Charge transfer with three strictly correlated electrons on 11 sites of a honeycomb lattice

A finite lattice model has three electrons, at most one per site. Along two unit vectors at 60°, the sites are A (2,0), B (3,0), C (1,1), D (4,1), E (1,2), F (4,2), G (0,3), H (2,3), J (3,3), K (1,4), L (3,4):

   A B
  C     D
   E     F
  G   H J
     K   L

The gate-screened pair energy 200(1/r − 1/√(r² + 36)) is rounded to w = 167, 83, 68, 45, 37, 29, 27, 22, 19, 17 at squared distances r² = 1, 3, 4, 7, 9, 12, 13, 16, 19, 21. For 0 ≤ x ≤ 0.6 the mean occupations are ρ = A 0.25, B 0.25, C 0.15, D 0.25, E 0.4, F 0.6 − x, G x, H 0.3, J 0.25, K 0.4, L 0.15. A plan is a mixture of configurations (lists of occupied sites) with these means, and V(x) is the least mean repulsion of any plan.

The pair energies are
    B   C  D   E   F   G  H   J   K   L
A 167 167 45  83  29  45 37  27  27  17
B      83 83  68  45  37 45  37  29  22
C         37 167  27  83 45  29  37  19
D             45 167  29 68  83  37  45
E                 37 167 83  45  68  29
F                     27 83 167  45  83
G                        68  37  83  27
H                           167 167  83
J                                83 167
K                                    68

Lower bounds. For a potential u on the sites, let c be the least of repulsion minus summed u over the 165 configurations. Averaging over a plan gives V(x) ≥ c + Σ u_i ρ_i(x), a line of slope u_G − u_F. Each u below is optimal at the stated x, and a configuration that attains c is in brackets.
1. At x = 0, u = (0, 18, 6, 41, 49, 46, 10, 96, 76, 48, 22) has c = 149 − 142 = 7 (AFH) and Σuρ = 133.15 − 36x, so V ≥ 140.15 − 36x.
2. At x = 0.6, u = (15, 15, 55, 0, 96, 0, 63, 79, 38, 61, 15) has c = 150 − 157 = −7 (AGH) and Σuρ = 114 + 63x, so V ≥ 107 + 63x.
3. Lines 1 and 2 cross at x ≈ 0.33, where u = (1, 3, 9, 5, 50, 5, 11, 72, 33, 31, 0) has c = 101 − 37 = 64 (AFK) and Σuρ = 68.85 + 6x, so V ≥ 132.85 + 6x.
4. Lines 1 and 3 cross at x ≈ 0.17, where u = (0, 13, 3, 29, 49, 31, 10, 96, 66, 48, 19) has c = 149 − 127 = 22 (AFH) and Σuρ = 116.5 − 21x, so V ≥ 138.5 − 21x.
5. Lines 2 and 3 cross at x ≈ 0.45, where u = (10, 10, 50, 0, 91, 0, 58, 79, 38, 56, 15) has c = 150 − 147 = 3 (AGH) and Σuρ = 106.75 + 58x, so V ≥ 109.75 + 58x.
6. Lines 1 and 4 cross at x = 0.11, where u = (0, 13, 6, 29, 49, 34, 10, 96, 69, 48, 22) has c = 149 − 130 = 19 (AFH) and Σuρ = 119.95 − 24x, so V ≥ 138.95 − 24x.
7. Lines 3 and 4 cross at x ≈ 0.21, where u = (1, 3, 4, 10, 50, 10, 11, 77, 38, 31, 0) has c = 101 − 42 = 59 (AFK) and Σuρ = 75.1 + x, so V ≥ 134.1 + x.
8. Lines 3 and 5 cross at x ≈ 0.44, where u = (3, 3, 13, 3, 54, 3, 13, 72, 31, 31, 0) has c = 150 − 88 = 62 (AGH) and Σuρ = 69.35 + 10x, so V ≥ 131.35 + 10x.
9. Lines 3 and 8 cross at x ≈ 0.38, where u = (0, 2, 10, 4, 51, 4, 12, 73, 34, 32, 1) has c = 109 − 46 = 63 (AGJ) and Σuρ = 69.15 + 8x, so V ≥ 132.15 + 8x.

Upper bounds. At both ends, and wherever the highest line changes, a plan attains it:
x = 0: 0.15 AFH + 0.15 CFH + 0.15 DEL + 0.1 AFK + 0.1 BFK + 0.1 BJK + 0.1 DEJ + 0.1 EFK + 0.05 BEJ costs 0.15·149 + 0.15·155 + 0.15·119 + 0.1·101 + 0.1·119 + 0.1·149 + 0.1·173 + 0.1·150 + 0.05·150 = 140.15.
Lines 1 and 6, x = 1.2/12 = 0.1: 0.2 EFK + 0.15 AFH + 0.15 DEL + 0.1 AFK + 0.1 BGJ + 0.1 BJK + 0.1 CDH + 0.05 BEJ + 0.05 CFH costs 0.2·150 + 0.15·149 + 0.15·119 + 0.1·101 + 0.1·111 + 0.1·149 + 0.1·150 + 0.05·150 + 0.05·155 = 136.55.
Lines 6 and 4, x = 0.45/3 = 0.15: 0.25 EFK + 0.15 BGJ + 0.15 CDH + 0.1 AFH + 0.1 AFK + 0.1 DEL + 0.05 AHL + 0.05 BEJ + 0.05 BJK costs 0.25·150 + 0.15·111 + 0.15·150 + 0.1·149 + 0.1·101 + 0.1·119 + 0.05·137 + 0.05·150 + 0.05·149 = 135.35.
Lines 4 and 7, x = 4.4/22 = 0.2: 0.25 EFK + 0.2 BGJ + 0.15 AFK + 0.15 CDH + 0.1 AHL + 0.05 BEJ + 0.05 DEH + 0.05 DEL costs 0.25·150 + 0.2·111 + 0.15·101 + 0.15·150 + 0.1·137 + 0.05·150 + 0.05·196 + 0.05·119 = 134.3.
Lines 7 and 3, x = 1.25/5 = 0.25: 0.25 EFK + 0.15 BGJ + 0.15 CDH + 0.1 AFK + 0.1 AHL + 0.05 AGJ + 0.05 BEJ + 0.05 BGH + 0.05 DEK + 0.05 DEL costs 0.25·150 + 0.15·111 + 0.15·150 + 0.1·101 + 0.1·137 + 0.05·109 + 0.05·150 + 0.05·150 + 0.05·150 + 0.05·119 = 134.35.
Lines 3 and 9, x = 0.7/2 = 0.35: 0.15 AGJ + 0.15 BGH + 0.15 DEK + 0.15 EFK + 0.1 AHL + 0.1 CFK + 0.05 BEJ + 0.05 BGJ + 0.05 CDH + 0.05 DEL costs 0.15·109 + 0.15·150 + 0.15·150 + 0.15·150 + 0.1·137 + 0.1·109 + 0.05·150 + 0.05·111 + 0.05·150 + 0.05·119 = 134.95.
Lines 9 and 8, x = 0.8/2 = 0.4: 0.2 AGJ + 0.2 BGH + 0.2 DEK + 0.1 CFK + 0.1 EFK + 0.05 AHL + 0.05 BEJ + 0.05 CHL + 0.05 DEL costs 0.2·109 + 0.2·150 + 0.2·150 + 0.1·109 + 0.1·150 + 0.05·137 + 0.05·150 + 0.05·147 + 0.05·119 = 135.35.
Lines 8 and 5, x = 21.6/48 = 0.45: 0.25 AGJ + 0.25 DEK + 0.2 BGH + 0.1 CHL + 0.1 EFK + 0.05 BEL + 0.05 CFK costs 0.25·109 + 0.25·150 + 0.2·150 + 0.1·147 + 0.1·150 + 0.05·119 + 0.05·109 = 135.85.
Lines 5 and 2, x = 2.75/5 = 0.55: 0.25 DEK + 0.2 BGH + 0.15 AGJ + 0.1 AGH + 0.1 CGJ + 0.05 BEL + 0.05 CKL + 0.05 EFK + 0.05 EKL costs 0.25·150 + 0.2·150 + 0.15·109 + 0.1·150 + 0.1·149 + 0.05·119 + 0.05·124 + 0.05·150 + 0.05·165 = 141.65.
x = 0.6: 0.25 DEK + 0.15 AGH + 0.15 BGH + 0.15 CGJ + 0.1 AGJ + 0.1 EKL + 0.05 BEK + 0.05 BGL costs 0.25·150 + 0.15·150 + 0.15·150 + 0.15·149 + 0.1·109 + 0.1·165 + 0.05·165 + 0.05·86 = 144.8.
Mixing neighbouring plans attains it in between, so V is exact throughout. Its greatest sag below its end-to-end chord is 7.91, and relative to that the largest gap was 86% with 2 lines, 12% with 3, 6.1% with 4, 3.5% with 5 to 7 and 0.63% with 8.

At a kink two potentials are optimal, so their difference stops a combination of counts n from fluctuating:
x | slope | in every optimal plan
0.1 | −36 → −24 | 12n(DF) + 7n(J) + 5n(B) = 12, and also n(BDF) = 1
0.15 | −24 → −21 | n(CFJL) = 1
0.2 | −21 → 1 | 29n(J) + 22n(F) + 20n(DHL) + 18n(K) + 11n(B) = 40, and also n(ACEG) = 1
0.25 | 1 → 6 | n(C) − n(DFHJ) = −1
0.35 | 6 → 8 | n(ABDF) = 1
0.4 | 8 → 10 | 2n(ACE) + n(BG) − n(J) = 2
0.45 | 10 → 58 | 19n(G) + 15n(CE) + 9n(K) + 4n(L) − 5n(DF) = 19, and also n(CEG) = 1
0.55 | 58 → 63 | n(DFHJL) = 1
For any bias b between 10 and 58, V(x) − bx is least at x = 0.45.